Twisting H₄³⁺

In shape I: Nuclei 1,2 (charge 1) are at height z = 0.72, 1.08 from the z axis, at azimuths 0° and 180°; nuclei 3,4 (charge 1) are at height z = −0.72, 1.08 from the z axis, at azimuths 0° and 180°. They are held fixed. The last azimuths are increased by 30° in II, 60° in III and 90° in IV. An electron in ℝ³ has H = −½Δ − Σ Zᵢ/rᵢ in atomic units, Zᵢ being the 4 charges and rᵢ its distances to them. How do I, II, III and IV rank by the ground energy E, and by E + U with the nuclear repulsion U?

Bounds are rounded outwards (lower ones down, upper ones up). Differences and the percentage come from the printed bounds.

First, each one's point group, its repulsion, and the upper bound from an atomic orbital exp(−Zᵢrᵢ) on the best site:
I (D₂h): U = 2/1.44 + 2/2.16 + 2/√6.7392 is in [3.0852, 3.0853]. Site 1 feels the potential 1/1.44 + 1/2.16 + 1/2.60 ≈ 1.54, and gives E ≤ −1.92.
II (D₂): U = 2/1.544712 + 2/2.16 + 2/2.535087 is in [3.0095, 3.0096]. Site 1 feels the potential 1/1.54 + 1/2.16 + 1/2.54 ≈ 1.51, and gives E ≤ −1.90.
III (D₂): U = 2/1.8 + 2/2.16 + 2/√5.5728 is in [2.8842, 2.8843]. Site 1 feels the potential 1/1.8 + 1/2.16 + 1/2.36 ≈ 1.44, and gives E ≤ −1.86.
IV (D₂d): U = 4/√4.4064 + 2/2.16 is in [2.8314, 2.8315]. Site 1 feels the potential 2/2.10 + 1/2.16 ≈ 1.42, and gives E ≤ −1.85.

By Lieb's monotonicity theorem, E can't fall if none of the 6 distances shrinks. No matching of equal nuclei does that for any two of I, II, III and IV.

Write E = −k²/2. Relative to −½Δ + k²/2, each k/rᵢ has the eigenvalue 1/n on the nth shell of Sturmians (hydrogen orbitals with exponent k) about its site. Raising these to 1/(N+1) past shell N can only strengthen the attraction, and dropping them only weaken it, so finite matrices enclose E (Birman–Schwinger). The table has these enclosures, and how many of the 6 pairs they order.
N | I | II | III | IV | by E | by E+U | time
2 | [−2.52, −1.80] | [−2.48, −1.79] | [−2.43, −1.76] | [−2.40, −1.74] | 0 | 0 | 20 ms
4 | [−2.335, −2.264] | [−2.315, −2.252] | [−2.281, −2.231] | [−2.266, −2.222] | 0 | 4 | 20 ms
6 | [−2.320, −2.299] | [−2.301, −2.281] | [−2.267, −2.248] | [−2.252, −2.234] | 4 | 6 | 30 ms
8 | [−2.3157, −2.3067] | [−2.2968, −2.2881] | [−2.2633, −2.2549] | [−2.2484, −2.2400] | 6 | 6 | 90 ms
12 | [−2.3135, −2.3102] | [−2.2946, −2.2914] | [−2.2613, −2.2585] | [−2.2465, −2.2439] | 6 | 6 | 0.6 s

With the best bounds above, the differences in E are II − I in [0.0156, 0.0221], III − II in [0.0301, 0.0361] and IV − III in [0.0120, 0.0174]. So I < II < III < IV. The widest enclosure is 5.2% of the least difference between I and IV, 0.0637. The differences in E + U are III − IV in [0.0353, 0.0409], II − III in [0.0891, 0.0953] and I − II in [0.0535, 0.0602]. So IV < III < II < I.